Ternary alloy on the centred rectangular lattice: how to share the energy among clusters

The infinite centred rectangular lattice consists of the integer points (x, y) with x + y even, with metric R² = x² + 2y². Each site holds an atom X, Y or Z. An X or Y has the energy −μ, and a pair of them has V, labelled by its symmetry class and species. Z has no energy.

class | R² | example | pairs per site
1 | 3 | (0,0) to (1,1) | 2

Bound the ground-state energy per site, E₀, for (V₁_XX, V₁_YY, V₁_XY, μ_X, μ_Y) = (4, 2, 2, 1, 5), (3, 1, 3, 7, 3) and (12, −11, −12, 8, 2).

With θ and P the fractions of sites and of ordered pairs that hold those species, the energy per site is E = 2V₁_XX P₁_XX + 2V₁_YY P₁_YY + 4V₁_XY P₁_XY − μ_X θ_X − μ_Y θ_Y. If a cluster's energy ε averages to E over its symmetry images, then E₀ ≥ min ε. Equal shares divide each coefficient by the number of such terms in the cluster. Optimized shares, from a linear program, move weight between terms that are congruent under the lattice's symmetries. Consistent marginals also allow differences of congruent products that are not in H, which average to zero too. Every bound is checked exactly on all states. The clusters need not be nested, and a site's letter also stands for its value.

sites | cluster | terms in θ_X, θ_Y, P₁_XX, P₁_YY, P₁_XY | states up to symmetry
2 | a (0,0), b (1,1) | 2, 2, 1, 1, 2 | 6
4 | a (1,−1), b (0,0), c (2,0), d (1,1) | 4, 4, 4, 4, 8 | 36
5 | a (0,0), b (2,0), c (1,1), d (0,2), e (2,2) | 5, 5, 4, 4, 8 | 81
7 | a (0,0), b (2,0), c (−1,1), d (1,1), e (3,1), f (0,2), g (2,2) | 7, 7, 8, 8, 16 | 648

The 2-site cluster can be checked by hand. The table below lists its states up to symmetry, with their sums of the terms in θ_X, θ_Y, P₁_XX, P₁_YY, P₁_XY, and their energies.
For (4, 2, 2, 1, 5), equal shares for (θ_X, θ_Y, P₁_XX, P₁_YY, P₁_XY) are (−1/2, −5/2, 8, 4, 4), which gives ε₁ ≥ −5/2.
For (3, 1, 3, 7, 3), equal shares are (−7/2, −3/2, 6, 2, 6), which gives ε₂ ≥ −7/2.
For (12, −11, −12, 8, 2), equal shares are (−4, −1, 24, −22, −24), which gives ε₃ ≥ −29.

ab | sums of its terms | 2ε₁ | 2ε₂ | ε₃
ZZ | 0, 0, 0, 0, 0 | 0 | 0 | 0
ZX | 1, 0, 0, 0, 0 | −1 | −7 | −4
ZY | 0, 1, 0, 0, 0 | −5 | −3 | −1
XX | 2, 0, 1, 0, 0 | 14 | −2 | 16
XY | 1, 1, 0, 0, 1 | 2 | 2 | −29
YY | 0, 2, 0, 1, 0 | −2 | −2 | −24

For (4, 2, 2, 1, 5), take species Y where x ≡ 0 mod 2; otherwise species Z (2-site cell). Its moments (θ_X, θ_Y, P₁_XX, P₁_YY, P₁_XY) are (0, 1/2, 0, 0, 0), so E₀ ≤ −5/2. The table gives a lowest state of each cluster under equal shares, and its lower bounds. Gaps, in brackets, are relative to the ordering energy (a uniformly random configuration’s energy minus this one’s), 2/9 + 5/2 = 49/18. Consistent marginals gain nothing over optimized shares on these clusters. An entry “same” repeats the bound to its left.

sites | lowest state | equal | optimized
2 | ZY | −5/2 | same
4 | ZYYZ | −5/2 | same
5 | YYZYY | −4 (55%) | −5/2
7 | YYZZZYY | −20/7 (13%) | −5/2

So E₀ = −5/2. On 5 sites equal shares pick YYZYY, which, averaged over the cluster's symmetries, gives ⟨cʸ⟩ = 0 but ⟨aʸ⟩ = 1 (aˣ is 1 if a holds X, and otherwise 0), although these are congruent.

For (3, 1, 3, 7, 3), take species X where x ≡ 0 mod 2; otherwise species Z (2-site cell). Its moments are (1/2, 0, 0, 0, 0), so E₀ ≤ −7/2. Gaps, in brackets, are relative to the ordering energy, −10/9 + 7/2 = 43/18. Consistent marginals gain nothing over optimized shares on these clusters.

sites | lowest state | equal | optimized
2 | ZX | −7/2 | same
4 | ZXXZ | −7/2 | same
5 | XXZXX | −28/5 (88%) | −7/2
7 | XXZZZXX | −4 (21%) | −7/2

So E₀ = −7/2. On 5 sites equal shares pick XXZXX, which gives ⟨cˣ⟩ = 0 but ⟨aˣ⟩ = 1.

For (12, −11, −12, 8, 2), take species Y where x ≡ 0 mod 2; otherwise species X (2-site cell). Its moments are (1/2, 1/2, 0, 0, 1/2), so E₀ ≤ −29. Gaps, in brackets, are relative to the ordering energy, −76/9 + 29 = 185/9. Consistent marginals gain nothing over optimized shares on these clusters.

sites | lowest state | equal | optimized
2 | XY | −29 | same
4 | XYYX | −29 | same
5 | XXYXX | −154/5 (8.8%) | −29
7 | XXYYYXX | −206/7 (2.1%) | −29

So E₀ = −29. On 5 sites equal shares pick XXYXX, which gives ⟨aˣcʸ⟩ = 1 but ⟨aʸcˣ⟩ = 0.

The linear programs for the two largest clusters took 0.07 s on 5 sites and 0.2 s on 7 sites.